Building Bazley's bound for ¹A′, ³A′ and ³A″ in LiHeH⁴⁺ (isosceles triangle with apex angle 90°, R = 1.25 bohr)

Two electrons move in the continuum around fixed nuclei: Li and He are each a distance R from H, at an angle of 90°, where R = 1.25. In atomic units Ĥ = h₁ + h₂ + 1/r₁₂, with h = −∇²/2 − 3/r_Li − 1/r_H − 2/r_He. Energies omit the nuclear repulsion, 2/1.25 + 3/1.25 + 6/1.768 ≈ 7.394. The point group is Cs, with Li at (0.75, 0, 0), H at (−0.29, −0.69, 0) and He at (−0.98, 0.35, 0). In each of the sectors ¹A′ (totally symmetric), ³A′ and ³A″ (transforming like z), the levels are E₀ ≤ E₁ ≤ …, with each multiplet counted once. Which configurations carry the lower bound on E₀?

Bounds are rounded outwards (lower ones down, upper ones up). Gaps and percentages come from the printed numbers.

The states of h below −1.42 are counted by the eigenvalues above 1 of its Birman–Schwinger kernel. Expanding that in 1518 Sturmians, with a bound on the rest, shows that eigenvalue number 14 is at most 0.969, so there are only 13: 9×a′ + 4×a″. Gaussian orbitals |i⟩ approximate those, and 7×a′ + 3×a″ more, marked °, allow for correlation. Bounds on their residuals prove h ≥ Σ eᵢ|i⟩⟨i| − 1.42(1 − P), where P projects on all 23. These are the main ones used below, with their radius about the centre of charge, their mean inverse distance from each kind of centre (which shows where they sit) and their e:

orbital | √⟨r²⟩ | ⟨1/r_Li⟩ | ⟨1/r_H⟩ | ⟨1/r_He⟩ | e
1a′ | 0.897 | 2.92 | 0.86 | 0.60 | −6.487
2a′ | 1.15 | 0.79 | 0.99 | 1.88 | −4.579
3a′ | 1.30 | 0.84 | 1.35 | 0.89 | −3.264
1a″ | 1.46 | 0.83 | 0.73 | 0.64 | −2.851
4a′ | 1.5 | 0.90 | 0.69 | 0.90 | −2.546
5a′ | 2.0 | 0.83 | 0.53 | 0.46 | −2.372
2a″ | 2.0 | 0.62 | 0.56 | 0.64 | −1.961
7a′ | 2.5 | 0.51 | 0.49 | 0.63 | −1.887
4a″ | 3.0 | 0.44 | 0.42 | 0.38 | −1.474
10a′° | 1.8 | 0.96 | 0.73 | 1.14 | −1.228
11a′° | 1.9 | 1.50 | 0.66 | 0.90 | −1.053
15a′° | 1.9 | 1.70 | 0.72 | 1.03 | −0.576
7a″° | 2.2 | 1.02 | 0.69 | 0.61 | −0.427

Without repulsion a configuration has its bare energy, the sum of its e. A state with an electron outside P is only known to lie above −6.487 − 1.42 = −7.907, a ceiling on every bound from these orbitals. Bazley's projection restores part of the repulsion: by Cauchy–Schwarz, 1/r₁₂ is at least the operator that is (Q r₁₂ Q)⁻¹ on a set Q of configurations and 0 elsewhere, so that replacement lowers every level. A bound is set either by an eigenvalue of the matrix inside Q or by something left outside. Q starts from the lowest configuration. Each later step adds the lowest one outside if that holds the bound down, and otherwise the one that gains most at that step. The first few give a certificate: with their bare energies D on a diagonal and a rounded matrix M ≥ Q r₁₂ Q, completing squares in D + M⁻¹ − x leaves as many negative ones as there are eigenvalues below x. That is done with the exact M⁻¹ and shown rounded, without terms under 0.0005, and rounding M and x can leave it a little below the table's row for the same configurations. The conclusions use each table's last row, and not these short certificates.

¹A′ has 16·17/2 (a′⊗a′) + 7·8/2 (a″⊗a″) = 164 configurations. From above, 256 correlated Gaussians give −11.3481, which leaves 1.6259 to recover from bare (1a′)².

added to Q | its bare energy | bound set by | E₀ ≥ | recovered
(1a′)² | −6.487 − 6.487 = −12.974 | Q's matrix | −11.659 | 80.9%
1a′ 5a′ | −6.487 − 2.372 = −8.859 | Q's matrix | −11.631 | 82.6%
1a′ 11a′° | −6.487 − 1.053 = −7.540 | Q's matrix | −11.603 | 84.3%
1a′ 15a′° | −6.487 − 0.576 = −7.063 | Q's matrix | −11.581 | 85.7%
1a′ 2a′ | −6.487 − 4.579 = −11.066 | Q's matrix | −11.560 | 87.0%
1a′ 7a′ | −6.487 − 1.887 = −8.374 | Q's matrix | −11.548 | 87.7%
1a′ 3a′ | −6.487 − 3.264 = −9.751 | Q's matrix | −11.545 | 87.9%
all 164 |  | Q's matrix | −11.471 | 92.4%

For the first three, with x = −11.605:

rows of M | rows of M⁻¹, to four decimals | diagonal of D + M⁻¹ − x
0.761  −0.185  −0.124 | 1.3854  0.1884  0.1565 | 0.0164
−0.185  1.768  −0.491 | 0.1884  0.6409  0.2001 | 3.3869
−0.124  −0.491  1.689 | 0.1565  0.2001  0.6617 | 4.7267

The quadratic form is about 4.727(v₃ + 0.033v₁ + 0.042v₂)² + 3.378(v₂ + 0.054v₁)² + 0.0014v₁². Outside Q nothing is below 1a′ 2a′ at −11.066, so E₀ ≥ −11.605, against the table's −11.603.

³A′ has 16·15/2 (a′⊗a′) + 7·6/2 (a″⊗a″) = 141 configurations. From above, 256 correlated Gaussians give −10.4245, which leaves 0.6415 to recover from bare 1a′ 2a′.

added to Q | its bare energy | bound set by | E₀ ≥ | recovered
1a′ 2a′ | −6.487 − 4.579 = −11.066 | Q's matrix | −10.482 | 91.0%
1a′ 4a′ | −6.487 − 2.546 = −9.033 | Q's matrix | −10.473 | 92.4%
2a′ 4a′ | −4.579 − 2.546 = −7.125 | Q's matrix | −10.466 | 93.5%
2a′ 10a′° | −4.579 − 1.228 = −5.807 | Q's matrix | −10.463 | 94.0%
1a′ 7a′ | −6.487 − 1.887 = −8.374 | Q's matrix | −10.459 | 94.6%
1a′ 15a′° | −6.487 − 0.576 = −7.063 | Q's matrix | −10.456 | 95.1%
1a′ 10a′° | −6.487 − 1.228 = −7.715 | Q's matrix | −10.453 | 95.6%
all 141 |  | Q's matrix | −10.436 | 98.2%

For the first three, with x = −10.467:

rows of M | rows of M⁻¹, to four decimals | diagonal of D + M⁻¹ − x
1.711  −0.244  −0.201 | 0.6046  0.0887  0.0641 | 0.0056
−0.244  1.642  0.029 | 0.0887  0.6222  −0.0001 | 2.0562
−0.201  0.029  1.856 | 0.0641  −0.0001  0.5457 | 3.8877

The quadratic form is about 3.888(v₃ + 0.016v₁)² + 2.056(v₂ + 0.043v₁)² + 0.0007v₁². Outside Q nothing is below 1a′ 3a′ at −9.751, so E₀ ≥ −10.467, against the table's −10.466.

³A″ has 16·7 (a′⊗a″) = 112 configurations. From above, 256 correlated Gaussians give −8.6338, which leaves 0.7042 to recover from bare 1a′ 1a″.

added to Q | its bare energy | bound set by | E₀ ≥ | recovered
1a′ 1a″ | −6.487 − 2.851 = −9.338 | Q's matrix | −8.705 | 89.9%
1a′ 4a″ | −6.487 − 1.474 = −7.961 | Q's matrix | −8.694 | 91.5%
1a′ 7a″° | −6.487 − 0.427 = −6.914 | Q's matrix | −8.683 | 93.0%
1a″ 5a′ | −2.851 − 2.372 = −5.223 | Q's matrix | −8.678 | 93.7%
1a′ 2a″ | −6.487 − 1.961 = −8.448 | Q's matrix | −8.673 | 94.4%
1a″ 11a′° | −2.851 − 1.053 = −3.904 | Q's matrix | −8.671 | 94.7%
2a′ 2a″ | −4.579 − 1.961 = −6.540 | Q's matrix | −8.669 | 95.0%
all 112 |  | Q's matrix | −8.650 | 97.7%

For the first three, with x = −8.684:

rows of M | rows of M⁻¹, to four decimals | diagonal of D + M⁻¹ − x
1.581  −0.351  −0.181 | 0.6681  0.1068  0.1041 | 0.0141
−0.351  2.902  −0.725 | 0.1068  0.3979  0.1615 | 1.1209
−0.181  −0.725  1.906 | 0.1041  0.1615  0.5960 | 2.3660

The quadratic form is about 2.366(v₃ + 0.044v₁ + 0.068v₂)² + 1.110(v₂ + 0.090v₁)² + 0.0006v₁². Outside Q nothing is below 1a′ 2a″ at −8.448, so E₀ ≥ −8.684, against the table's −8.683.

Taking out of the full Q every configuration with an orbital of one symmetry lowers the bounds by:

orbitals | ¹A′ | ³A′ | ³A″
a′ | 1.503 (to bare (1a′)²) | 0.630 (to bare 1a′ 2a′) | 0.688 (to bare 1a′ 1a″)
a″ | 0.016 | 0.001 | 0.688 (to bare 1a′ 1a″)

The full bounds took 7.7 s. In the vector that attains each (uncertified), the slack comes from the projected repulsion and from replacing h by e. Those two parts reach from the unrounded bound up to that vector's own true energy, and so need not add up to the gap to the Gaussians' upper bound. That gap is also given relative to the ionization energy (the ion's ground energy, from a separate trial function, less this level's upper bound: −6.483 + 11.348 = 4.865 for ¹A′, −6.483 + 10.424 = 3.941 for ³A′, −6.483 + 8.633 = 2.150 for ³A″).

sector | leading weights | true − projected repulsion | ⟨h₁ + h₂⟩ − bare | gap
¹A′ | (1a′)² 0.951, 1a′ 2a′ 0.038, 1a′ 5a′ 0.0045 | 1.5057 − 1.3789 = 0.1268 | 0.0141 | 0.1229 (2.5%)
³A′ | 1a′ 2a′ 0.993, 1a′ 4a′ 0.0023, 1a′ 3a′ 0.0017 | 0.6205 − 0.6162 = 0.0043 | 0.0073 | 0.0115 (0.29%)
³A″ | 1a′ 1a″ 0.967, 1a′ 2a″ 0.018, 1a′ 4a″ 0.0098 | 0.6594 − 0.6483 = 0.0111 | 0.0078 | 0.0162 (0.75%)